Three proposed lower bounds for masses 1, 1 and 4 and charges −1, −1 and 5

In the 3D continuum (ħ = 1), three particles with masses 1, 1 and 4 and charges −1, −1 and 5 have
H = p₁²/2 + p₂²/2 + p₃²/8 + 1/r₁₂ − 5/r₁₃ − 5/r₂₃.
E is the bottom of the spectrum at zero total momentum, with no exchange symmetry imposed.
Test these claims.
(a) With reduced masses 0.8 and 0.8, the cross term p₁·p₂ vanishes for s orbitals and the repulsion is positive, so E ≥ −10 − 10.
(b) Particle 1 has at least −10, and screens particle 2's attraction from 5 to 4, so E ≥ −10 − 0.8·4²/2.
(c) Give each attracted particle half of p₃²/8, for reduced masses 8/9 and 8/9, and drop the repulsion: E ≥ −(8/9)·5²/2 − (8/9)·5²/2.

Final and intermediate bounds are rounded outwards (lower ones down, upper ones up), with their coefficients rounded in the safe direction. Gaps come from the printed bounds.

1. A trial state. Any state's mean energy bounds E from above. Put r₁₂ = x + y, r₁₃ = x + z, r₂₃ = y + z, with volume r₁₂r₁₃r₂₃ dx dy dz. For the weight exp(−αx − βy − γz), let Π = αβγ. In units of 1/Π³, the overlap (the integral of 1) is 2(α + β + γ)(αβ + αγ + βγ) − 4Π, and the integral of 1/r₁₂ is 2α²β² + (α + β + γ)Π. By parts, ψ = e^(−F) has ⟨p²⟩ = ⟨∇²F⟩/2. Between two exponentials with exponents a, b and a′, b′ at a particle, its p² gives (a + b)(a′ + b′) − (ab′ + a′b)(1 − cos θ), with θ the angle there, and the integral of 1 − cos θ₁ is 4α²(β + γ). Take ψ = φ + χ, with φ = exp(−r₁₂ − 7r₁₃ − 11r₂₃) and χ = exp(−r₁₂ − 11r₁₃ − 7r₂₃).
φ² has (α, β, γ) = (16, 24, 36), Π = 13824 and overlap 2·76·1824 − 4·13824 = 221952. 1/r₁₂ gives 2·384² + 1050624 = 1345536, 1/r₁₃ gives 2·576² + 1050624 = 1714176 and 1/r₂₃ gives 2·864² + 1050624 = 2543616.
Then p₁² gives 1345536 + 7·1714176 = 13344768, p₂² gives 1345536 + 11·2543616 = 29325312 and p₃² gives 7·1714176 + 11·2543616 = 39979008. The kinetic energy is (1/2)·13344768 + (1/2)·29325312 + (1/8)·39979008 = 26332416 and the net attraction is −1345536 + 5·1714176 + 5·2543616 = 19943424.
φχ has (α, β, γ) = (20, 20, 36), Π = 14400 and overlap 2·76·1840 − 4·14400 = 222080. 1/r₁₂ gives 2·400² + 1094400 = 1414400, 1/r₁₃ gives 2·720² + 1094400 = 2131200 and 1/r₂₃ gives 2·720² + 1094400 = 2131200. The three 1 − cos θ give 89600, 89600 and 207360.
Then p₁² gives 96·222080 − 18·89600 = 19706880, p₂² gives 96·222080 − 18·89600 = 19706880 and p₃² gives 324·222080 − 170·207360 = 36702720. The kinetic energy is (1/2)·19706880 + (1/2)·19706880 + (1/8)·36702720 = 24294720 and the net attraction is −1414400 + 5·2131200 + 5·2131200 = 19897600.
χ² mirrors φ², so φχ counts with the relative weight (24/25)³ = 0.884736. The sums are about 418434.2 for the norm, 47826830 for the kinetic energy and 37547550 for the attraction.
Multiplying the exponents by λ gives ⟨H⟩ ≤ 114.300λ² − 89.7334λ. At λ ≈ 0.3925, E ≤ −89.7334²/(4·114.300) ≤ −17.611.

2. A bound that holds. Dropping p₃²/8 leaves the masses 1 and 1 around a fixed centre. Without 1/r₁₂ the ground state is exp(−5r₁₃ − 5r₂₃), at −25/2 − 25/2 = −25, and the next level is 75/8 higher. The bare ground state has ⟨r₁₂⟩ = 35/(16·5) = 7/16, so by Cauchy–Schwarz 1/r₁₂ is at least 1/(7/16) times its projector. That lifts this one state and leaves the next level where it is.
E ≥ −25 + min(1/(7/16), 75/8) = −159/7 ≥ −22.715.

3. The claims.
(a) comes to −20, which the bounds here don't decide. The argument fails. The term (1/4)p₁·p₂ takes both signs, and a correlated state can make it negative.
(b) comes to −16.4, and is false: the trial state lies at least 1.211 below it. By Newton's theorem 1/r₂₃ is the most that a spherical cloud can repel, so this is an upper bound.
(c) comes to −22.223 (rounded down), and is sound. The two atoms don't commute, but a sum of operators is at least the sum of their minima.

Result: −22.223 ≤ E ≤ −17.611. Relative to the trial state's total binding, 17.611, the gaps are 29.0% (Bazley) and 26.2% (claim (c)).